A two-dimensional exciton near a dielectric interface in a magnetic field

At the distance d = 0.25 begins a medium with 1/9 times the permittivity, so v = 1/r + 0.8/√(r² + 0.25). In excitonic units the relative motion in the continuum plane has H = −½∇² + V, with V = −v + 0.005r² for equal masses and zero pseudomomentum in a field B = 0.2. Enclose E, the second level with angular momentum m = 0.

Bounds are rounded outwards (lower ones down, upper ones up), and coefficients so as to lower each tangent and raise the parabola. Gaps and percentages come from the printed numbers.

Near 0, v ≈ 1/r + 1.6, and far out v ≈ 1.8/r − 0.1/r³. Since V ≥ −1.8/r, the Coulomb level with one node, n = 3/2, gives E ≥ −1.8²/(2·1.5²) = −18/25. V is convex in 1/r, so it lies above its tangent at r = 1.3, −0.049 − 1.673/r. Hence E ≥ −0.049 − 1.673²/(2·1.5²) ≥ −0.671. V is concave in r², so it lies below the parabola −0.688 + 0.02001r² that touches at r = 3.9. Its frequency is ω = √0.04002, so E ≤ −0.688 + 3ω ≤ −0.087.

Some values, each from the unrounded v:
r | r·v | V | tangent | parabola
0.07 | 1.11 | −15.9 | −23.9 | −0.688
0.2 | 1.30 | −6.49 | −8.41 | −0.687
0.6 | 1.61 | −2.69 | −2.84 | −0.681
1 | 1.72 | −1.71 | −1.72 | −0.668
2 | 1.78 | −0.868 | −0.886 | −0.608
4 | 1.79 | −0.368 | −0.467 | −0.368
6 | 1.80 | −0.120 | −0.328 | 0.0324
10 | 1.80 | 0.320 | −0.216 | 1.31

Temple's E ≥ ⟨H⟩ − variance/(ρ − ⟨H⟩) needs a floor ρ under all but two levels of m = 0. The tangent at r = 3, with n = 5/2, gives 0.1278 − 2.038²/(2·2.5²) ≥ −0.2045. That is used as ρ.

Lehmann's and Ritz's bounds from (1 + (α − 2)r)exp(−αr), with a geometric sequence of α chosen afresh in each row. The moments (uncertified) are Ritz's, and the variance is that of the mixture with the highest Temple bound. Gaps are relative to the last ⟨v⟩.
functions | first α | ratio | ⟨r⟩ | ⟨v⟩ | variance | lower | upper | gap/⟨v⟩ | seconds, given the α
2 | 1.2 | 1.3 | 2.30 | 1.13 | 3.2e-4 | −0.52734 | −0.52634 | 9.0e-4 | 0.1
3 | 0.75 | 1.5 | 2.33 | 1.11 | 1.8e-4 | −0.52712 | −0.52656 | 5.0e-4 | 0.03
4 | 0.5 | 1.5 | 2.33 | 1.11 | 1.8e-4 | −0.52712 | −0.52656 | 5.0e-4 | 0.04
6 | 1 | 1.3 | 2.33 | 1.11 | 1.3e-5 | −0.526637 | −0.526599 | 3.4e-5 | 0.06
9 | 0.9 | 1.2 | 2.33 | 1.11 | 2.2e-7 | −0.52660856 | −0.52660790 | 5.9e-7 | 0.08
13 | 0.9 | 1.2 | 2.33 | 1.11 | 7.6e-9 | −0.526607953 | −0.526607931 | 2.0e-8 | 0.1

So −0.526607953 ≤ E ≤ −0.526607931. Half of the variance comes from r < 1.6 with two functions, and from r < 7.0 with 13. Relative to ⟨v⟩, the earlier lower bounds fall short of the best upper one by 17% (Coulomb) and 13% (tangent).

Varying d:
d | tangent | parabola | lower | upper
0.0875 | −0.707 | −0.088 | −0.5913 | −0.5911
0.175 | −0.691 | −0.088 | −0.5501 | −0.5500
0.25 | −0.671 | −0.087 | −0.5267 | −0.5266
0.35 | −0.642 | −0.086 | −0.5026 | −0.5025
0.7 | −0.55 | −0.077 | −0.4423 | −0.4422